Heisenberg network of five spins with a mode that reaches three spins

With Pauli matrices X, Y, Z, and no cut-off on the quanta, whose energy is the unit,
H = h + a†a + gV(a + a†), g = 0.5,
h = 0.25(X₁X₂ + Y₁Y₂ + Z₁Z₂ + X₁X₄ + Y₁Y₄ + Z₁Z₄ + X₂X₃ + Y₂Y₃ + Z₂Z₃ + X₂X₅ + Y₂Y₅ + Z₂Z₅ + X₃X₄ + Y₃Y₄ + Z₃Z₄ + X₃X₅ + Y₃Y₅ + Z₃Z₅),
V = Z₂ + Z₃ + Z₅.
Enclose the lowest energy E.

Bounds are rounded outwards (lower ones down, upper ones up). Gaps come from the printed numbers.

h has the lowest level −2.089. With |A|² = A†A, dropping |a + gV|² leaves h − 0.25V² ≥ −2.608, where
V² = 3 + 2(Z₂Z₃ + Z₂Z₅ + Z₃Z₅).
The bound ignores the commutators
C = [h, V] = −0.5i(X₁Y₂ − Y₁X₂ − X₃Y₄ + Y₃X₄),
D = [V, C] = −X₁X₂ − Y₁Y₂ − X₃X₄ − Y₃Y₄,
C†C = 1 − 0.5(Z₁Z₂ + Z₃Z₄) − 0.5(X₁Y₂X₃Y₄ − X₁Y₂Y₃X₄ − Y₁X₂X₃Y₄ + Y₁X₂Y₃X₄).

Eigenstates have ⟨[H, Va]⟩ = ⟨(C − V)a − gV²⟩ = 0. Adding cg times this and its adjoint turns the square into |a + g(1 − c)V − gcC|², and leaves h − g²[(1 + c²)V² − c(1 − c)D + c²C†C]. Its lowest level, a lower bound on E for any c, is at least −2.545 at c = 0.1, −2.531 at 0.15, −2.529 at 0.2, −2.541 at 0.25 and −2.566 at 0.3 (near the best of eleven values tried, 20 ms in all). For c = 0.2 the operator is
h − 0.26V² + 0.04D − 0.01C†C = −0.79 + 0.21(X₁X₂ + Y₁Y₂ + X₃X₄ + Y₃Y₄) + 0.255(Z₁Z₂ + Z₃Z₄) + 0.25(X₁X₄ + Y₁Y₄ + Z₁Z₄ + X₂X₃ + Y₂Y₃ + X₂X₅ + Y₂Y₅ + X₃X₅ + Y₃Y₅) − 0.27(Z₂Z₃ + Z₂Z₅ + Z₃Z₅) + 0.005(X₁Y₂X₃Y₄ − X₁Y₂Y₃X₄ − Y₁X₂X₃Y₄ + Y₁X₂Y₃X₄).

The adiabatic bound works with the coordinate q = (a + a†)/2 instead. The zero-point energy of an oscillator of frequency κ gives a†a ≥ (1 − κ²)q² − (1 − κ)/2, and what is left can be minimized at each q. The lowest level of h + qV is concave in q, so it lies above its chords, and its slope is at most 3 in size. At q = 0, ±0.25, …, ±1.75 it is at least −2.089, −2.298, −2.558, −2.874, −3.269, −3.869, −4.597, −5.332. With κ = 0.1 the worst piece is −0.229 − 2.912q + 0.99q² − 0.45, at q ≈ 1.471, so E ≥ −2.821. A finer and wider grid gives −2.820 at κ = 0.1, and a coherent state at q = 1.4375 gives E ≤ −2.347.

Ritz gives −2.289 with 1 quantum, −2.362 with 2, −2.417 with 4 and −2.43141 with 8. From below, E ≥ x if every 32×32 pivot Fₙ = h + n − x − (n + 1)g²VFₙ₊₁⁻¹V is positive, where a completed square shows Fₙ ≥ n/2 for large n. With that and Ritz at 21 quanta, E is in [−2.4315360, −2.4315359] (80 ms). Relative to the shift from h's level (≈ 0.343) the gaps are 51% (square), 28% (commutator) and 113% (adiabatic).

uncertified means | h | V² | D | C†C
lowest level at c = 0 | −1.70 | 3.64 | 3.49 | 2.11
at c = 0.2 | −1.63 | 3.91 | 3.39 | 2.14
Ritz state, with ⟨a†a⟩ ≈ 0.64 | −1.65 | 3.46 | 2.97 | 2.47

As g varies, with the lower bounds on the left:
g | square | commutator (c) | adiabatic (κ) | E | coherent state
0.125 | −2.111 | −2.106 (0.2) | −2.189 (0.9) | [−2.103, −2.102] | −2.096
0.25 | −2.180 | −2.160 (0.2) | −2.314 (0.75) | [−2.145, −2.144] | −2.125
0.375 | −2.316 | −2.269 (0.2) | −2.474 (0.6) | [−2.231, −2.230] | −2.186
0.5 | −2.608 | −2.529 (0.2) | −2.820 (0.1) | [−2.432, −2.431] | −2.347
0.75 | −5.125 | −5.122 (0.02) | −5.590 (0.05) | [−5.105, −5.104] | −5.100
1 | −9.034 | −9.032 (0.01) | −9.520 (0.05) | [−9.023, −9.022] | −9.021